Driven two-mode Jaynes–Cummings model with a Kerr term: bounds on ⟨a†²a²⟩

A doublet (σz = ±1, σ₊ = σ₋† = |↑⟩⟨↓|) couples to untruncated oscillators a and b. In units of a's quantum,
H = a†a + b†b + 2.5σz + 0.5a†²a² + 0.6(abσ₊ + a†b†σ₋) + 1.5(σ₊ + σ₋).
Enclose ⟨a†²a²⟩ in the lowest of the states that H connects to |0,0,↓⟩ (no quanta in a, none in b).

Bounds are rounded outwards (lower ones down, upper ones up), and pivots are rounded down. Widths come from the printed numbers.

abσ₊ annihilates |0,0,↓⟩, and σ₊ and a†b†σ₋ alternately generate |0,0,↓⟩, |0,0,↑⟩, |1,1,↓⟩, |1,1,↑⟩, |2,2,↓⟩, …. In this chain d(n) = ⟨n|H|n⟩ and β(n) = ⟨n−1|H|n⟩², counting sites from 0.
|j,j,↓⟩: d(2j) = j + j − 2.5 + 0.5j(j−1) = 0.5j² + 1.5j − 2.5, β(2j) = 0.36j².
|j,j,↑⟩: d(2j+1) = j + j + 2.5 + 0.5j(j−1) = 0.5j² + 1.5j + 2.5, β(2j+1) = 2.25.
Thus d = −2.5, 2.5, −0.5, 4.5, 2.5, 7.5, 6.5, 11.5, … and β = 0, 2.25, 0.36, 2.25, 1.44, 2.25, 3.24, 2.25, ….

The lowest state is a trial state for H + εa†²a², whose lowest level therefore obeys E(ε) ≤ E(0) + ε⟨a†²a²⟩. So E(0) is needed from above, and E(±ε) from below. The state ψ = (200, −57, 16, −3) has Σψ² = 43514 and Σdψ² = −100000 + 8122.5 − 128 + 40.5 = −91965, and the links subtract 2(11400√2.25 + 912√0.36 + 48√2.25) ≥ 35438.4, so ⟨H⟩ ≤ (−91965 − 35438.4)/43514 ≤ −2.9278. Its own value of a†²a², (0)/43514 ≈ 0, is no bound.

For ε = 0.05, d(2j) = 0.55j² + 1.45j − 2.5 and d(2j+1) = 0.55j² + 1.45j + 2.5. For any weight q > 0, a link can lower the energy by at most qψ(n)² + (β/q)ψ(n−1)², by a completed square. So H ≥ diag R, with R(n) = d(n) − q(n) − β(n+1)/q(n+1) and q(0) = 0. The weights q(2j) = 2j and q(2j+1) = 6.25 give
R(2j) = 0.55j² + 1.45j − 2.5 − 2j − 0.36 = 0.55j² − 0.55j − 2.86,
R(2j+1) = 0.55j² + 1.45j + 2.5 − 6.25 − 0.18(j+1) = 0.55j² + 1.27j − 3.93.
Beyond site 3, R(n) ≥ R(4) = −1.76 ≥ x = −2.9281, so there the pivots of H − x, eliminated inwards by p(n) = d(n) − x − β(n+1)/p(n+1), are at least q(n). From q(4) = 4, rounding down:
p(3): 7.4281 − 1.44/4 → 7.0681
p(2): 2.4281 − 2.25/7.0681 → 2.1097
p(1): 5.4281 − 0.36/2.1097 → 5.2574
p(0): 0.4281 − 2.25/5.2574 → 0.0001
All are positive, so E(0.05) ≥ −2.9281.

For ε = −0.05, d(2j) = 0.45j² + 1.55j − 2.5 and d(2j+1) = 0.45j² + 1.55j + 2.5. The same q gives R(2j) = 0.45j² − 0.45j − 2.86 and R(2j+1) = 0.45j² + 1.37j − 3.93. Beyond site 3, R(n) ≥ R(4) = −1.96 ≥ x = −2.9281, and from q(4) = 4:
p(3): 7.4281 − 1.44/4 → 7.0681
p(2): 2.4281 − 2.25/7.0681 → 2.1097
p(1): 5.4281 − 0.36/2.1097 → 5.2574
p(0): 0.4281 − 2.25/5.2574 → 0.0001
So E(−0.05) ≥ −2.9281.

Hence ⟨a†²a²⟩ ≥ (−2.9281 + 2.9278)/0.05 = −0.006 (which is trivial) and ⟨a†²a²⟩ ≤ (−2.9278 + 2.9281)/0.05 = 0.006. With more digits in the energies, and ⟨a†²a²⟩ ≈ 2.89e-5 as the scale:
last site kept | ε | lower | upper | width/⟨a†²a²⟩
1 | ±0.1 | −0.14 | 0.14 | 9689
1 | ±0.01 | −1.33 | 1.33 | 92042
1 | ±0.001 | −13.3 | 13.3 | 920415
3 | ±0.1 | −0.0010 | 0.0010 | 69
3 | ±0.01 | −0.010 | 0.010 | 692
3 | ±0.001 | −0.10 | 0.10 | 6920
7 | ±0.1 | 0.0000277 | 0.0000302 | 0.087
7 | ±0.01 | 0.00002876 | 0.00002904 | 0.0097
7 | ±0.001 | 0.00002870 | 0.00002910 | 0.014

The curvature −E″(0) ≈ 2.4e-5 adds about 2.4e-5|ε| to the width at small ε, while errors in the energies are divided by |ε|. From the row with last site 7 and ε = ±0.01, 0.00002876 ≤ ⟨a†²a²⟩ ≤ 0.00002904.